A three-state model of the spin population of Br in CBr, bounded by hand

CBr has a bond of 1.83 Å, with z pointing from C to Br. Take the Coulomb Hamiltonian Ĥ of 11 electrons (30 more are frozen) in 8 orbitals: 8σ² 9σ² 4π⁴ 10σ² 5π¹ of Hartree–Fock (ROHF) in cc-pVTZ, and the 2 virtual combinations closest to the STO-3G space. A is the spin population of Br, n↑ − n↓ on that atom for the largest S_z. Atomic orbitals are the valence STO-3G functions, projected on the active orbitals and Löwdin-orthogonalized.

Keep only the ROHF determinant Φ and the normalized parts 4π 10σ → 5π 11σ of ĤΦ and 4π → 5π of AΦ. In that order, rounding defines a finite model. With rows separated by semicolons, the energy above Φ's, in 0.01 Eh, is
H = [0, 10, 1; 10, 94, 7; 1, 7, 32],
and A = 0.0557 + 0.01B, with
B = [0, 0, 33; 0, 23, 0; 33, 0, 74].
Enclose ⟨B⟩ in the lowest eigenvector ψ of H, whose eigenvalue is E₀. Bounds are rounded outwards.

The bounds on s² and 2sΔ, and the second proof's energy U, are rounded up before they are used. Widths and the percentage come from the printed numbers.

Without its first row and column, H has Gershgorin discs that start at 94 − 7 = 87 and 32 − 7 = 25. By interlacing, its second eigenvalue is at least β = 25. The discs of B give −33 ≤ B ≤ 107. A trial vector with mean energy U and variance σ² is within an angle of ψ whose sine s obeys s² ≤ σ²/(σ² + (β − U)²). If B has mean b and variance Δ² in it, splitting ψ along and across it gives b − 2sΔ − s²(b + 33) ≤ ⟨B⟩ ≤ b + 2sΔ + s²(107 − b).

Φ itself has U = b = 0, σ² = 10² + 1² = 101 and Δ² = 33² = 1089. So s² ≤ 101/(101 + 25²) ≈ 0.140, 2sΔ ≤ 24.7, and ⟨B⟩ lies in [−30, 40].

First-order perturbation theory gives (1, −10/94, −1/32), and 20 times that rounds to v = (20, −2, −1). Then v·v = 405, Hv = (−21, 5, −26) and Bv = (−33, −46, 586), so U = −404/405 ≈ −0.99753, σ² = 1142/405 − U² ≈ 1.8247, b = −1154/405 ≈ −2.849 and Δ² = 346601/405 − b² ≈ 847.7. So s² ≤ 1.8247/(1.8247 + 25.998²) ≈ 0.00270, 2sΔ ≤ 3.03, and ⟨B⟩ lies in [−6.0, 0.5].

Correcting each entry but the first by its residual over H_ii − U gives (20, −2 − 3/95, −1 + 27/33), and 5 times that rounds to v = (100, −10, −1). Then v·v = 10101, Hv = (−101, 53, −2) and Bv = (−33, −230, 3226), so U = −10628/10101 ≈ −1.052173, σ² = 13014/10101 − U² ≈ 0.18132, b = −4226/10101 ≈ −0.418 and Δ² = 10461065/10101 − b² ≈ 1035. So s² ≤ 0.18132/(0.18132 + 26.052²) ≈ 0.000268, 2sΔ ≤ 1.06, and ⟨B⟩ lies in [−1.5, 0.7].

Correcting each entry but the first by its residual over H_ii − U gives (100, −10 − 42.5/95.1, −1 + 3.1/33.1), and 5 times that rounds to v = (500, −52, −5). Then v·v = 252729, Hv = (−525, 77, −24) and Bv = (−165, −1196, 16130), so U = −266384/252729 ≈ −1.05403021, σ² = 282130/252729 − U² ≈ 0.0053544, b = −100958/252729 ≈ −0.399 and Δ² = 261634541/252729 − b² ≈ 1035. So s² ≤ 0.0053544/(0.0053544 + 26.054²) ≈ 7.89×10⁻⁶, 2sΔ ≤ 0.181, and ⟨B⟩ lies in [−0.59, −0.21].

A second proof needs no gap. If H + λB − L is positive, its mean in ψ gives λ⟨B⟩ ≥ L − E₀ ≥ L − U, with U = −1.05403 from the last v. Each L is just under the lowest eigenvalue of H + λB, found numerically, at the best of 12 round λ of each sign. For λ = 0.002 and L = −1.05485 that matrix is [1.05485, 10, 1.066; 10, 95.10085, 7; 1.066, 7, 33.20285]. Eliminating from the last row up, exactly but shown rounded, leaves [1.020625, 9.77526; 9.77526, 93.625073], and finally 1.020625 − 9.77526²/93.625073 ≈ 4×10⁻⁶. All pivots are positive, so ⟨B⟩ ≥ (−1.05485 + 1.05403)/0.002 = −0.41.

For λ = −0.002 and L = −1.05375 that matrix is [1.05375, 10, 0.934; 10, 95.00775, 7; 0.934, 7, 32.90575]. Eliminating from the last row up, exactly but shown rounded, leaves [1.027239, 9.801311; 9.801311, 93.518649], and finally 1.027239 − 9.801311²/93.518649 ≈ 3×10⁻⁶. All pivots are positive, so ⟨B⟩ ≤ (−1.05375 + 1.05403)/(−0.002) = −0.14.

The second proof's interval is 1.4 times narrower than the first proof's best. Together they put ⟨B⟩ in [−0.41, −0.21], and this model's ⟨A⟩ in [0.0516, 0.0536]. Diagonalization (uncertified) gives E₀ = −1.05417, a second eigenvalue of 31.2 against β = 25, and ⟨B⟩ = −0.275, of whose size the width is 73%. With all ²B₁ states of these orbitals, ⟨A⟩ would be 0.028; the bounds cover neither the truncation nor the rounding.